Sums of squares for a spin-½ chain with XX, ZZ and Z terms

Each site n ∈ ℤ has a spin ½, with Pauli matrices Xₙ, Yₙ, Zₙ, and

H = Σₙ [−XₙXₙ₊₁ + 0.5 ZₙZₙ₊₁ + 0.75 Zₙ].

Bound the ground-state energy per site, e, by writing H as a constant plus squares.

Bounds are rounded outwards (lower ones down, upper ones up). Gaps come from the printed numbers.

Term by term, e ≥ −2.25. Anticommuting terms do better: (−X₁X₂ + 0.75Z₁)² = 1.5625, which leaves 0.5Z₁Z₂, so e ≥ −1.25 − 0.5 = −1.75.

A square A†A has a nonnegative mean, and a Pauli string's lies in [−1, 1]. Write ≃ for equality once summed over translates.
A = 2 + Z₂ − 2X₁X₂ + Z₂Z₃ has A†A = 10 + 4Z₂ + 2Z₃ − 8X₁X₂ + 4Z₂Z₃ ≃ 10 + 6Z₁ − 8X₁X₂ + 4Z₁Z₂.
The summand of H is then ≃ 0.125 A†A − 1.25, so e ≥ −1.25.

A better choice:
B = 3 + Z₂ + Z₃ + Z₁Z₂ − 3X₂X₃ + Z₃Z₄ has B†B = 22 + 2Z₁ + 6Z₂ + 6Z₃ + 2Z₄ + 6Z₁Z₂ − 18X₂X₃ + 2Z₂Z₃ + 6Z₃Z₄ + 2Z₁Z₂Z₃ + 2Z₂Z₃Z₄ + 2Z₁Z₂Z₃Z₄ ≃ 22 + 16Z₁ − 18X₁X₂ + 14Z₁Z₂ + 4Z₁Z₂Z₃ + 2Z₁Z₂Z₃Z₄.
C = 3 + 10Z₂ + 3Z₃ − 9iX₁Y₂ + 3Z₁Z₂ − 2Z₃Z₄ has C†C = 212 + 60Z₁ + 60Z₂ + 18Z₃ − 12Z₄ − 180X₁X₂ + 18Z₁Z₂ + 60Z₂Z₃ − 12Z₃Z₄ + 18Z₁Z₂Z₃ − 40Z₂Z₃Z₄ − 12Z₁Z₂Z₃Z₄ ≃ 212 + 126Z₁ − 180X₁X₂ + 66Z₁Z₂ − 22Z₁Z₂Z₃ − 12Z₁Z₂Z₃Z₄.
The summand of H is then ≃ 0.0193 B†B + 0.0035 C†C − 1.1666 + 0.0002 Z₁ − 0.0226 X₁X₂ − 0.0012 Z₁Z₂ − 0.0002 Z₁Z₂Z₃ + 0.0034 Z₁Z₂Z₃Z₄, so e ≥ −1.1942, after subtracting the sizes of the leftover strings.

A better choice:
D = 10 − 6Z₂ − Z₃ + 8iX₁Y₂ − 11X₂X₃ + 2iX₂Y₃ − Z₂Z₃ + 5Z₃Z₄ has D†D = 352 − 118Z₂ + 36Z₃ − 10Z₄ − 96X₁X₂ − 224X₂X₃ + 2Y₂Y₃ − 8Z₂Z₃ + 100Z₃Z₄ − 10Z₂Z₄ − 16X₁X₂Z₃ + 176X₁Z₂X₃ + 20X₂X₃Z₄ − 60Z₂Z₃Z₄ ≃ 352 − 92Z₁ − 320X₁X₂ + 2Y₁Y₂ + 92Z₁Z₂ − 10Z₁Z₃ + 4X₁X₂Z₃ + 176X₁Z₂X₃ − 60Z₁Z₂Z₃.
E = 11 + 11Z₃ + 4Z₄ + iX₁Y₂ − 8iX₂Y₃ + 5Z₂Z₃ − 7X₃X₄ + Z₃Z₄ has E†E = 398 + 110Z₂ + 250Z₃ + 110Z₄ − 176X₂X₃ + 110Z₂Z₃ − 154X₃X₄ + 14Y₃Y₄ + 110Z₃Z₄ + 10Z₂Z₄ + 10X₁X₂Z₃ − 16X₂X₃Z₄ − 112X₂Z₃X₄ + 40Z₂Z₃Z₄ ≃ 398 + 470Z₁ − 330X₁X₂ + 14Y₁Y₂ + 220Z₁Z₂ + 10Z₁Z₃ − 6X₁X₂Z₃ − 112X₁Z₂X₃ + 40Z₁Z₂Z₃.
F = 11Z₂ − 7Z₃ − 3Z₄ − 10iX₁Y₂ + 11iX₂Y₃ − Z₂Z₃ − X₃X₄ − 2Z₃Z₄ has F†F = 406 + 14Z₂ − 10Z₃ + 28Z₄ − 220X₁X₂ − 154X₂X₃ − 242Y₂Y₃ − 154Z₂Z₃ − 4Y₃Y₄ + 42Z₃Z₄ − 62Z₂Z₄ + 20X₁X₂Z₃ − 44X₂X₃Z₄ + 22X₂Z₃X₄ − 22Z₂X₃X₄ − 38Z₂Z₃Z₄ ≃ 406 + 32Z₁ − 374X₁X₂ − 246Y₁Y₂ − 112Z₁Z₂ − 62Z₁Z₃ − 24X₁X₂Z₃ + 22X₁Z₂X₃ − 22Z₁X₂X₃ − 38Z₁Z₂Z₃.
The summand of H is then ≃ 0.00114 D†D + 0.00181 E†E + 0.0001 F†F − 1.16226 + 0.00098 Z₁ − 0.0005 X₁X₂ − 0.00302 Y₁Y₂ + 0.00812 Z₁Z₂ − 0.0005 Z₁Z₃ + 0.0087 X₁X₂Z₃ − 0.00012 X₁Z₂X₃ + 0.0022 Z₁X₂X₃ − 0.0002 Z₁Z₂Z₃, so e ≥ −1.1866, after subtracting the sizes of the leftover strings.

Matrix-product states of bond dimension χ give e ≤ −1.1375 (χ = 2) and −1.1381 (χ = 4 to 32). From its unrounded means, the best has ⟨D†D⟩ = 13.3, ⟨E†E⟩ = 6.4 and ⟨F†F⟩ = 25. With their weights these contribute 0.0152 + 0.0116 + 0.0025 = 0.0293 to its excess of about 0.0485 over −1.1866, and the leftover strings the rest. The best product state found has −1.0938, which puts the correlation energy at about 0.0443. Gaps to −1.1381 below are fractions of that.

A semidefinite program finds the best squares built from all strings, of limited length, in a window of sites, with leftover terms of H bounded by their size:

most factors | most sites spanned | window | strings | e ≥ | gap | time
1 | 1 | 4 | 13 | −1.582 | 10× | 0.01 s
1 | 1 | 12 | 37 | −1.579 | 995% | 0.02 s
2 | 2 | 4 | 40 | −1.160 | 49% | 0.02 s
2 | 2 | 10 | 112 | −1.154 | 36% | 0.1 s
2 | 3 | 6 | 100 | −1.150 | 27% | 0.07 s
3 | 3 | 4 | 112 | −1.159 | 47% | 0.05 s
3 | 3 | 6 | 208 | −1.14411 | 14% | 0.5 s
2 | 3 | 10 | 184 | −1.1456 | 17% | 0.4 s
3 | 3 | 8 | 304 | −1.1412 | 7.0% | 3 s
3 | 4 | 6 | 397 | −1.1437 | 13% | 3 s

So −1.1412 ≤ e ≤ −1.1381. The lower bound comes from the row (3, 3, 8), by a separate certificate that is not printed.

uncertified mean | best row's optimum | trial state
XₙXₙ₊₁ | 0.895 | 0.902
ZₙZₙ₊₁ | −0.188 | −0.168
Zₙ | −0.202 | −0.203
YₙYₙ₊₁ | 0.228 | 0.209
ZₙZₙ₊₂ | 0.069 | 0.073
XₙXₙ₊₁Zₙ₊₂ | −0.238 | −0.233
XₙZₙ₊₁Xₙ₊₂ | −0.246 | −0.250
ZₙXₙ₊₁Xₙ₊₂ | −0.238 | −0.233
ZₙZₙ₊₁Zₙ₊₂ | 0.169 | 0.130